A local energy with a node for a well with an algebraic tail on the half-line

(a) A particle on the half-line x > 0, with ψ(0) = 0, has H = −d²/dx² + V with V = −20/(1 + x²) − 1/(1 + x²)² (ħ²/2m = 1). E₀ < E₁ < … are its levels. Bound the excited level E₁.
(b) As in (a), with V = −20/(1 + x²) − 2/(1 + x²)².
(c) As in (a), with V = −20/(1 + x²) − 10/(1 + x²)².

Bounds are rounded outwards (lower ones down, upper ones up). Gaps and percentages come from the rounded numbers as printed.

(a) Writing ψ = xf(x) makes f a radial function in 3 dimensions, with ∇²f = f″ + 2f′/x and weight x². Put y = 1/(1 + x²) ∈ (0, 1], so that y′ = −2xy², x² = 1/y − 1 and V = −20y − y².

Let ξ = P exp(−∫W dx) have one node in x > 0. States that vanish at ξ's node form a subspace of codimension one, on which Barta's argument works on each side, so E₁ ≥ inf U with U = Hξ/ξ = V + div W − W² + (2WP′ − ∇²P)/P and div W = W′ + 2W/x. W is chosen to cancel the pole, and primes mean d/dx.

Take P = y − 2/3 and W = 5xy/2. Then
  2WP′ − ∇²P = 18y³ − 12y² = 18y²(y − 2/3)
  V + div W − W² = 41y²/4 − 95y/4
  U = 113y²/4 − 95y/4
  U + 5 = 5 − 95y/4 + 113y²/4 = (1805/64)(y − 8/19)² + 3y²/64 ≥ 0
so E₁ ≥ −5.

Upper bound. The eigenvalues of H on any two-dimensional subspace, its Ritz values, lie above E₀ and E₁ in turn. Take φ = y^(3/2) and the orthogonal χ = (y − 1/2)φ. Matrix elements are taken as (g, Hh) = ∫(g′h′ + Vgh). Averaging over the normalized φ², ⟨yⁿ⁺¹⟩/⟨yⁿ⟩ = (2n + 3)/(2(n + 3)), so ⟨y⟩ = 1/2, ⟨y²⟩ = 5/16, ⟨y³⟩ = 7/32 and ⟨y⁴⟩ = 21/128. Then
  (φ, Hφ) = ⟨−11y − 10y²⟩ = −11/2 − 25/8 = −69/8
  (φ, Hχ) = ⟨11y/2 − 16y³⟩ = 11/4 − 7/2 = −3/4
  (χ, Hχ) = ⟨−11y/4 + 5y²/2 + 21y³ − 26y⁴⟩ = −11/8 + 25/32 + 147/32 − 273/64 = −17/64
  ‖χ‖² = ⟨1/4 − y + y²⟩ = 1/4 − 1/2 + 5/16 = 1/16
The Ritz values solve (E + 69/8)(E + 17/4) = 9, so E₀ ≤ −103/16 − √((35/16)² + 9) < −10.15 and E₁ ≤ −103/16 + √((35/16)² + 9) < −2.72.

So −5.00 ≤ E₁ ≤ −2.72, a gap of 32% of the spacing E₁ − E₀ (7.03). Numerically (uncertified) E₁ ≈ −3.256. On the same scale the lower bound misses it by 25%, and the upper by 7.6%.

(b) Put y = 1/(1 + x²) ∈ (0, 1], so that y′ = −2xy², x² = 1/y − 1 and V = −20y − 2y².

Take P = y − 2/3 and W = 5xy/2. Then
  2WP′ − ∇²P = 18y³ − 12y² = 18y²(y − 2/3)
  V + div W − W² = 37y²/4 − 95y/4
  U = 109y²/4 − 95y/4
  U + 26/5 = 26/5 − 95y/4 + 109y²/4 = (109/4)(y − 95/218)² + 219/8720 ≥ 0
so E₁ ≥ −26/5 = −5.2.

Upper bound. Take φ = y^(3/2) and the orthogonal χ = (y − 1/2)φ. Averaging over the normalized φ², ⟨yⁿ⁺¹⟩/⟨yⁿ⟩ = (2n + 3)/(2(n + 3)), so ⟨y⟩ = 1/2, ⟨y²⟩ = 5/16, ⟨y³⟩ = 7/32 and ⟨y⁴⟩ = 21/128. Then
  (φ, Hφ) = ⟨−11y − 11y²⟩ = −11/2 − 55/16 = −143/16
  (φ, Hχ) = ⟨11y/2 + y²/2 − 17y³⟩ = 11/4 + 5/32 − 119/32 = −13/16
  (χ, Hχ) = ⟨−11y/4 + 9y²/4 + 22y³ − 27y⁴⟩ = −11/8 + 45/64 + 77/16 − 567/128 = −37/128
  ‖χ‖² = ⟨1/4 − y + y²⟩ = 1/4 − 1/2 + 5/16 = 1/16
The Ritz values solve (E + 143/16)(E + 37/8) = 169/16, so E₀ ≤ −217/32 − √((69/32)² + 169/16) < −10.68 and E₁ ≤ −217/32 + √((69/32)² + 169/16) < −2.88.

So −5.20 ≤ E₁ ≤ −2.88, a gap of 31% of the spacing E₁ − E₀ (7.37). Numerically (uncertified) E₁ ≈ −3.419. On the same scale the lower bound misses it by 24%, and the upper by 7.3%.

(c) Put y = 1/(1 + x²) ∈ (0, 1], so that y′ = −2xy², x² = 1/y − 1 and V = −20y − 10y².

Take P = y − 3/4 and W = 4xy. Then
  2WP′ − ∇²P = 24y³ − 18y² = 24y²(y − 3/4)
  V + div W − W² = 14y² − 32y
  U = 38y² − 32y
  U + 27/4 = 27/4 − 32y + 38y² = 38(y − 8/19)² + 1/76 ≥ 0
so E₁ ≥ −27/4 = −6.75.

Take P = y − 11/16 and W = x(389y/80 − 3y²). Then
  2WP′ − ∇²P = −429y²/20 + 789y³/20 − 12y⁴ = (156y²/5 − 12y³)(y − 11/16)
  V + div W − W² = −248201y/6400 + 355481y²/6400 − 2007y³/40 + 9y⁴
  U = −248201y/6400 + 555161y²/6400 − 2487y³/40 + 9y⁴
  U + 138/25 = (y − 1/3)²[(1 − y)(1887/40 − 9y) + 761/6400] + (y − 1/2)² + (871/57600 − 67y/6400) ≥ 0
so E₁ ≥ −138/25 = −5.52.

Upper bound. Take φ = y² and the orthogonal χ = (y − 5/8)φ. Averaging over the normalized φ², ⟨yⁿ⁺¹⟩/⟨yⁿ⟩ = (2n + 5)/(2(n + 4)), so ⟨y⟩ = 5/8, ⟨y²⟩ = 7/16, ⟨y³⟩ = 21/64 and ⟨y⁴⟩ = 33/128. Then
  (φ, Hφ) = ⟨−4y − 26y²⟩ = −5/2 − 91/8 = −111/8
  (φ, Hχ) = ⟨5y/2 + 81y²/4 − 34y³⟩ = 25/16 + 567/64 − 357/32 = −47/64
  (χ, Hχ) = ⟨−25y/16 − 485y²/32 + 117y³/2 − 46y⁴⟩ = −125/128 − 3395/512 + 2457/128 − 759/64 = −139/512
  ‖χ‖² = ⟨25/64 − 5y/4 + y²⟩ = 25/64 − 25/32 + 7/16 = 3/64
The Ritz values solve (E + 111/8)(E + 139/24) = 2209/192, so E₀ ≤ −59/6 − √((97/24)² + 2209/192) = −59/6 − √4009/12 < −15.10 and E₁ ≤ −59/6 + √((97/24)² + 2209/192) = √4009/12 − 59/6 < −4.55.

So −5.52 ≤ E₁ ≤ −4.55, a gap of 9.4% of the spacing E₁ − E₀ (10.3). Numerically (uncertified) E₁ ≈ −4.929. On the same scale the lower bounds −6.75 and −5.52 miss it by 18% and 5.7%, and the upper by 3.7%.